Two spinless fermions on a ring with a lattice of five wells

Two spinless fermions (ħ = m = 1) move in the continuum on a ring of circumference 10, with −5 ≤ x ≤ 5, in the potential v(x) = −0.2 cos(πx). They have the Rydberg-dressed repulsion w(r) = 1/[1 + r⁶] along the chord r = (10/π)|sin(πΔx/10)|. E is the lowest level without flux. What does a flux Φ of half a quantum do?

Bounds, including those on one-particle levels, are rounded outwards (lower ones down, upper ones up). Gaps come from the printed numbers.

The lowest one-particle levels are:
Φ | orbital | free wavenumber | energy to first order in v | certified at least
0 | 1 | 0 | 0 + 0 | −0.0041
0 | 2, 3 | ±(1/5)π | 0.1974 + 0 ± 0 | 0.1925, 0.1925
0 | 4, 5 | ±(2/5)π | 0.7896 + 0 ± 0 | 0.7784, 0.7784
½ | 1, 2 | ±(1/10)π | 0.0493 + 0 ± 0 | 0.0451, 0.0451
½ | 3, 4 | ±(3/10)π | 0.4441 + 0 ± 0 | 0.4378, 0.4378
Dropping w gives E ≥ −0.0041 + 0.1925 = 0.1884.

A preliminary trial state gives E ≤ 0.21. Bazley's inequality w ≥ P[P(w + c)⁻¹P]⁻¹P − c holds for any projection P and shift c > 0. If P keeps the orbital products with energy under the cutoff 0.21 + c, all others stay at or above 0.21, and a finite matrix gives the bound. For the orbitals (1,2) alone, ⟨w⟩ ≈ 0.215 − 0.193 ≈ 0.022 would become 1/1.946 − 0.5 ≈ 0.014 at c = 0.5. The cutoff 0.71 keeps (1,2), (1,3) and (2,3), where 1/(w + 0.5) ≈ [[1.946, 0, 0], [0, 1.946, 0], [0, 0, 1.836]]. From unrounded entries and orbital energies, H becomes [[0.202, 0, 0], [0, 0.202, 0], [0, 0, 0.430]], which gives 0.202.

Rayleigh–Ritz gives upper bounds, and gaps are relative to w's effect, 0.0183.
c | cutoff | states | lower | upper | gap | time
0.5 | 0.71 | 3 | 0.2023 | 0.2111 | 48% | 40 ms
1 | 1.21 | 9 | 0.2046 | 0.2081 | 19% | 40 ms
3 | 3.21 | 22 | 0.20640 | 0.20706 | 3.6% | 40 ms
10 | 10.21 | 75 | 0.206680 | 0.206697 | 0.093% | 50 ms
At the fixed cutoff 3.21, c = 0.15 gives 0.20247, c = 1.5 gives 0.20589, c = 3 gives 0.20640 and c = 3.3 gives only the omitted states' 3.21 − 3.3 = −0.09. Altogether 0.206680 ≤ E ≤ 0.206697.

The same method encloses the other state.
state | bound without w | main orbitals and weight | lower | upper | minus E
lowest level at Φ = ½ | 0.0902 | degenerate | 0.108415 | 0.108432 | [−0.098282, −0.098248]
The flux lowers the ground state by between 0.098248 and 0.098282.

Other repulsions give:
w | ground state at Φ = 0 | at Φ = ½ | shift
0.1/[1 + r⁶] | [0.19071, 0.19073] | [0.09245, 0.09246] | [−0.09828, −0.09825]
0.25/[1 + r⁶] | [0.19382, 0.19383] | [0.09556, 0.09557] | [−0.09827, −0.09825]
0.5/[1 + r⁶] | [0.19855, 0.19856] | [0.10029, 0.10030] | [−0.09827, −0.09825]
1.5/[1 + r⁶] | [0.21349, 0.21350] | [0.11522, 0.11524] | [−0.09828, −0.09825]